Zero-point energy of ³¹P¹⁴N⁻ from local energies

The ²Π state of ³¹P¹⁴N⁻, not rotating and with electron spin ignored, is modelled in cm⁻¹ on the whole line by

H = −6.992 d²/dx² + V, V = 49580y² + 1900y³ + 1000y⁴, y = 1 − e⁻ˣ < 1.

Here x = 2(r − 1.544) for a bond length r in Å, and the reduced mass 9.6434 u gives the kinetic coefficient K = 6.992. V was fitted to B3LYP/def2-TZVPPD energies from 1.35 to 1.85 Å (rms error 20 cm⁻¹ about its unrounded minimum) and made to keep a single well outside that range; the rounded numbers define H.

Enclose the lowest eigenvalue E₀, and test the spectroscopic formulas for ³¹P¹⁴N⁻ against it. All claims are about this model, not about experiment.

Bounds, including any figure marked "at least", are rounded outwards (lower ones down, upper ones up). Slacks and percentages come from the printed numbers.

Expanding, V = 49580(x² − 0.9617x³ + 0.546x⁴ + …). Perturbation theory then gives levels Y₀₀ + ωₑ(v + ½) − ωₑxₑ(v + ½)², with ωₑ = 2√(6.992·49580) = 1177.562499, ωₑxₑ = 6.397796 and Dunham's constant Y₀₀ = 0.017145.

A Morse curve D(y − η)² has levels (2v + 1)√(KD)(1 − η) − K(v + ½)². With D = 48700 and η = −0.00022, V minus that curve is about −0.002357 − 21.43y + 880y² + 1900y³ + 1000y⁴, which is at least −0.13 (lowest at y = 0.012). So

E₀ ≥ √(6.992·48700)·1.00022 − 6.992/4 − 0.13 ≥ 581.7.

For A = d/dx + W(y), H = K A†A + U with U = V − KW² + K(1 − y)dW/dy, so E₀ ≥ min U. A linear W repeats the Morse comparison. A term wy² in W would cancel the 1900y³ at w ≈ 1.61, and keeps U bounded below for |w| < √(1000/6.992) = 12.0. Take

W = −0.48085 + 84.208y + 1.61y²,
U ≈ 587.1657 − 0.03612y − 11.87y² + 4.121y³ + 981.9y⁴.

U has minima 587.1306 at y = −0.079 and 587.1289 at y = 0.077, so E₀ ≥ 587.128. That removes 99% of the Morse bound's slack. It is still 0.071 under the best upper bound below, 587.198606. In an uncertified grid solution the discarded K⟨A†A⟩ accounts for 2.3×10⁻⁵ cm⁻¹, and the rest is the mean of U above the bound.

From above, take φ = exp(−83.73x − 84.2e⁻ˣ). Integrating by parts, 168.4⟨yⁿ⁺¹⟩ = (0.94 − n)⟨yⁿ⟩ + n⟨yⁿ⁻¹⟩, so ⟨y⟩ = 0.005582, ⟨y²⟩ = 0.0059362535, ⟨y³⟩ = 2.893×10⁻⁵ and ⟨y⁴⟩ = 0.00010540. The kinetic energy is 6.992·83.73/2, and

E₀ ≤ ⟨H⟩ ≈ 292.72008 + 294.31945 + 0.05496 + 0.10540, at most 587.1999.

The local energy Hφ/φ ≈ 587.18 − 35.32y + 9.237y² + 1900y³ + 1000y⁴ has variance σ² = 4.3646. Also V ≥ 48700(y + 0.0006)² − 1, which puts E₁ above 1734. Temple's inequality, E₀ ≥ ⟨H⟩ − σ²/(E₁ − ⟨H⟩), then lowers ⟨H⟩ by 4.3646/(1734 − 587.1999) ≈ 0.00381, to E₀ ≥ 587.1960.

Now multiply φ by a polynomial F(y). Any positive ψ gives Barta's bound E₀ ≥ min Hψ/ψ, which is the factorization with W = −ψ′/ψ; a linear program chooses F for it. Temple's bound uses the F of lowest energy (Ritz's). Each slack is the distance below 587.198606, relative to the anharmonic shift |E₀ − ωₑ/2| = 1.58.

degree ≤ | Barta | slack | Temple | slack | Ritz (upper) | time
0 | −718.5 | 82600% | 587.1960 | 0.16% | 587.1999 | 300 ms
2 | 583.8 | 215% | 587.1960 | 0.16% | 587.1999 | 400 ms
4 | 586.99 | 13% | 587.198600 | 0.00038% | 587.198607 | 400 ms
6 | 587.1911 | 0.48% | 587.198605 | 6.3×10⁻⁵% | 587.198606 | 700 ms
8 | 587.19839 | 0.014% | 587.198605 | 6.3×10⁻⁵% | 587.198606 | 1.5 s

Barta's certificate for degree ≤ 6 is F = 1 + 0.010974y − 0.00036y² − 0.5356y³ − 0.62y⁴ − 0.405y⁵ + 0.55y⁶. Its local energy dips to 587.19131 at y = −0.158, 587.19110 at y = −0.015 and 587.19119 at y = 0.113, while φ has an rms width of 0.077 in y. Sturm's theorem shows that neither F nor (H − 587.1911)(Fφ)/φ has a root with y ≤ 1.

Barta's bound passes Temple's for φ alone at degree 8. For ³¹P¹⁴N⁻ the best enclosure is 587.198605 ≤ E₀ ≤ 587.198606 cm⁻¹. Hence ωₑ/2 = 588.78 is too high by at least 1.5, ωₑ/2 − ωₑxₑ/4 = 587.1818 is too low by at least 0.016 and ωₑ/2 − ωₑxₑ/4 + Y₀₀ = 587.198946 is too high by at least 0.00033.

Gaps and ratios use the printed bounds unless stated. Intermediate decimals and uncertified values are each rounded from full precision, but the tested formulas use the printed constants. The final lower bound is the table's at degree 6, and the worked certificates are lower rungs.